Ground state of a quantum graph with one independent loop and four Dirichlet ends

The wires are AB, BC, BD, DE, DF, DG, FH, FJ, GJ, HI, FO, GO, HO, JO of length 1. On each, the Hamiltonian is −d²/dx². At an end marked O, ψ = 0. At the vertices A to J, ψ is continuous and its outgoing slopes add up to zero. Bound the lowest level λ₁.

Bounds are rounded outwards (lower ones down, upper ones up), and the tabulated energies are rounded up. Gaps come from the printed bounds.

The total length is 14, and cutting AB, BC, BD, DE or HI would isolate a part from O, so rearrangement onto an interval with one free end gives λ₁ ≥ π²/784 ≥ 0.0125.

The torsion function w solves −w″ = 1. Its vertex values, named after the vertices, obey Σ(own − neighbour's)/ℓ = Σℓ/2, summed over a vertex's wires, of lengths ℓ:

2A − 2B = 1
−2A + 6B − 2C − 2D = 3
−2B + 2C = 1
−B + 4D − E − F − G = 2
−2D + 2E = 1
−D + 4F − H − J = 2
−2D + 6G − 2J = 3
−2F + 6H − 2I = 3
−2H + 2I = 1
−2F − 2G + 6J = 3

So (A, B, C, D, E, F, G, H, I, J) = (1076, 1015, 1076, 710, 771, 402, 408, 323, 384, 331)/122.

wire | ℓ | w, with x from the first end | maximum | ∫w | ∫w²
AB | 1 | 538/61 − x²/2 | 8.820 at A | 8.653 | 74.897
BC | 1 | 1015/122 + x − x²/2 | 8.820 at C | 8.653 | 74.897
BD | 1 | 1015/122 − 2x − x²/2 | 8.320 at B | 7.153 | 51.688
DE | 1 | 355/61 + x − x²/2 | 6.320 at E | 6.153 | 37.882
DF | 1 | 355/61 − 247x/122 − x²/2 | 5.820 at D | 4.641 | 22.069
DG | 1 | 355/61 − 241x/122 − x²/2 | 5.820 at D | 4.665 | 22.277
FH | 1 | 201/61 − 9x/61 − x²/2 | 3.295 at F | 3.055 | 9.367
FJ | 1 | 201/61 − 5x/61 − x²/2 | 3.295 at F | 3.087 | 9.562
GJ | 1 | 204/61 − 8x/61 − x²/2 | 3.344 at G | 3.112 | 9.719
HI | 1 | 323/122 + x − x²/2 | 3.148 at I | 2.981 | 8.908
FO | 1 | 201/61 − 341x/122 − x²/2 | 3.295 at F | 1.731 | 3.902
GO | 1 | 204/61 − 347x/122 − x²/2 | 3.344 at G | 1.755 | 4.015
HO | 1 | 323/122 − 131x/61 − x²/2 | 2.648 at H | 1.407 | 2.565
JO | 1 | 331/122 − 135x/61 − x²/2 | 2.713 at J | 1.440 | 2.688

For a positive function, the least value of −w″/w is a lower bound (Barta), so λ₁ ≥ 1/max w ≥ 0.1133. As a trial state, w gives λ₁ ≤ ∫w/∫w² ≈ 58.486/334.44, at most 0.1749.

A bound on λ₂ comes from the trace of the Green function. Between vertices it is the inverse R of the conductance matrix, and 61R has the lower triangle

A: 172
B: 111 111
C: 111 111 172
D: 50 50 50 50
E: 50 50 50 50 111
F: 18 18 18 18 18 26
G: 21 21 21 21 21 10 32
H: 9 9 9 9 9 13 5 37
I: 9 9 9 9 9 13 5 37 98
J: 13 13 13 13 13 12 14 6 6 29

Setting ψ = 0 at all vertices lowers no level, and reduces Σ1/λₙ by T = Σℓ(Rᵤᵤ + Rᵤᵥ + Rᵥᵥ)/3 = (394 + 394 + 211 + 211 + 94 + 103 + 76 + 67 + 75 + 172 + 26 + 32 + 37 + 29)/183 = 1921/183. It leaves the lowest levels π² and π². So 1/λ₁ ≤ T + 1/π², or λ₁ ≥ 0.09435, and 1/λ₂ ≤ T + 2/π² − 1/0.1749, or λ₂ ≥ 0.2.

The energy of w is 58.486/334.44 ≈ 0.1749, and its variance is 14/334.44 − 0.1749² ≈ 0.0113. Temple's bound is 0.1749 − 0.0113/(0.2 − 0.1749), which leaves nothing. Each further step solves −v″ = w and replaces w by v. The table gives its energy and variance, and Temple's bound both with λ₂ ≥ 0.2 and with λ₂ ≥ 0.622, which an exact count of levels proves.

step | upper | variance | lower, with 0.2 | with 0.622 | smaller gap/upper | time so far
1 | 0.1749 | 0.0113 | no bound | 0.1496 | 14% | <1 ms
2 | 0.16066 | 0.000453 | 0.14914 | 0.15967 | 0.62% | 2 ms
3 | 0.1597557 | 2.91×10⁻⁵ | 0.159032 | 0.159692 | 0.040% | 5 ms
4 | 0.1596972 | 1.905×10⁻⁶ | 0.1596499 | 0.1596930 | 0.0026% | 7 ms